Local energies of the spin-3/2 XX chain with rhombic anisotropy and a field along z

Each site n ∈ ℤ has a spin Sₙ of length 3/2 (ħ = 1), and

H = Σₙ [SˣₙSˣₙ₊₁ + SʸₙSʸₙ₊₁ − 0.1 [(Sˣₙ)² − (Sʸₙ)²] − 0.75 Sᶻₙ].

Bound the ground-state energy per site, e, by Barta's inequality with Jastrow functions.

Bounds are rounded outwards (lower ones down, upper ones and ⟨H⟩ up). Gaps come from the printed bounds.

Turning S₁, S₃, … by π about z leaves no positive off-diagonal element. The ground state is then nonnegative, so for any ψ > 0, e is an average of the local energy Hψ/ψ per site over configurations, and at least its minimum. For spins of length s and z component m, put ψ = φ Π √binomial(2s, s + m). A step from m to m ± 1 then contributes s ∓ m in place of a square root. Single and double arrows are m = ±½ and ±3/2.

For φ = 1 the local energy is −1.425 on the repeated pattern ⇑, −2.475 on ↑, −1.725 on ↓, 0.825 on ⇓, −3.575 on ⇑↓, −4.8 on ⇑⇓ and −3.675 on ⇑⇑⇓, and a search of all patterns finds nothing lower than −4.8.

For φ = Πₙ u^(Sᶻₙ) v^((Sᶻₙ)²), lowering Sᶻₙ and raising Sᶻₙ₊₁ multiplies φ by v^(−2Sᶻₙ + 2Sᶻₙ₊₁ + 2); lowering Sᶻₙ twice, by u⁻² v^(−4Sᶻₙ + 4) (with the values before the move).

pattern | local energy | at u = 7/5, v = 8/7
⇑ | −1.125 − 0.3u⁻²v⁻² | −1.2422
↑ | −0.375 − 0.1u⁻²v² − 2v² | −3.0539
↓ | 0.375 − 2v² − 0.1u²v² | −2.4932
⇓ | 1.125 − 0.3u²v⁻² | 0.6748
⇑⇓ | −0.15(u⁻²v⁻² + u²v⁻²) − 4.5v⁻⁴ | −2.9215
↑↓ | −2 − 0.05(u⁻²v² + u²v²) − 0.5v⁴ | −3.0143
↑↑↓ | −35/24 − (1/15)u⁻²v² − (2/3)v² − (1/3)v⁴ − (1/30)u²v² | −3.0275

Each piece of the local energy depends on at most two consecutive spins, so a configuration is a path through overlapping words, and the lowest is a cycle. The table shows a few, including the lowest from a search of them all, the pattern ↑, so e ≥ −3.0539.

A matrix-product state of bond dimension 32 gives e ≤ −2.640. Each row below optimizes one factor for every product of z components of its type. The factors printed above were simplified, so a row of the same type can do better. A gap is the distance to −2.640 as a fraction of |e| ≈ 2.640.

products | factors | e ≥ | gap | some lowest patterns | ⟨H⟩ in ψ | time
one site, degree ≤ 2 | 2 | −3.012 | 14% | ↑, ⇑⇓ | −2.445 | 0.01 s
pairs, distance ≤ 1 | 3 | −2.784 | 5.5% | ⇑⇑⇓, ↑↑↑↓, ⇑⇑⇓↑⇑↓↓⇑↑⇓ | −2.596 | 0.01 s
pairs, distance ≤ 2 | 4 | −2.736 | 3.6% | ⇑⇓, ⇑↓↓↑, ↑↑↑↑↓ | −2.620 | 0.05 s
pairs, distance ≤ 3 | 5 | −2.723 | 3.1% | ⇓, ⇑⇑⇓⇑⇓, ⇑↑↓↓↑ | not computed | 0.6 s
degree ≤ 4, distance ≤ 1 | 9 | −2.775 | 5.1% | ⇑↓↓, ↑↑↑↓, ⇑↑↓↑⇑⇓ | −2.594 | 0.2 s
degree ≤ 4, distance ≤ 2 | 19 | −2.716 | 2.9% | ⇑⇑↓⇓, ⇑⇑⇓↓, ⇑↑↓↓ | −2.625 | 2 s

So local energies and that state give −2.716 ≤ e ≤ −2.640. The lower bound comes from the optimized factors of the row “degree ≤ 4, distance ≤ 2”, by a separate certificate that is not printed. For comparison, locally translation-invariant density matrices on four spins give e ≥ −2.665 (0.6 s), a gap of 0.025, which is 3.0 times narrower than the 0.076 of local energies. Altogether, with those density matrices, −2.665 ≤ e ≤ −2.640.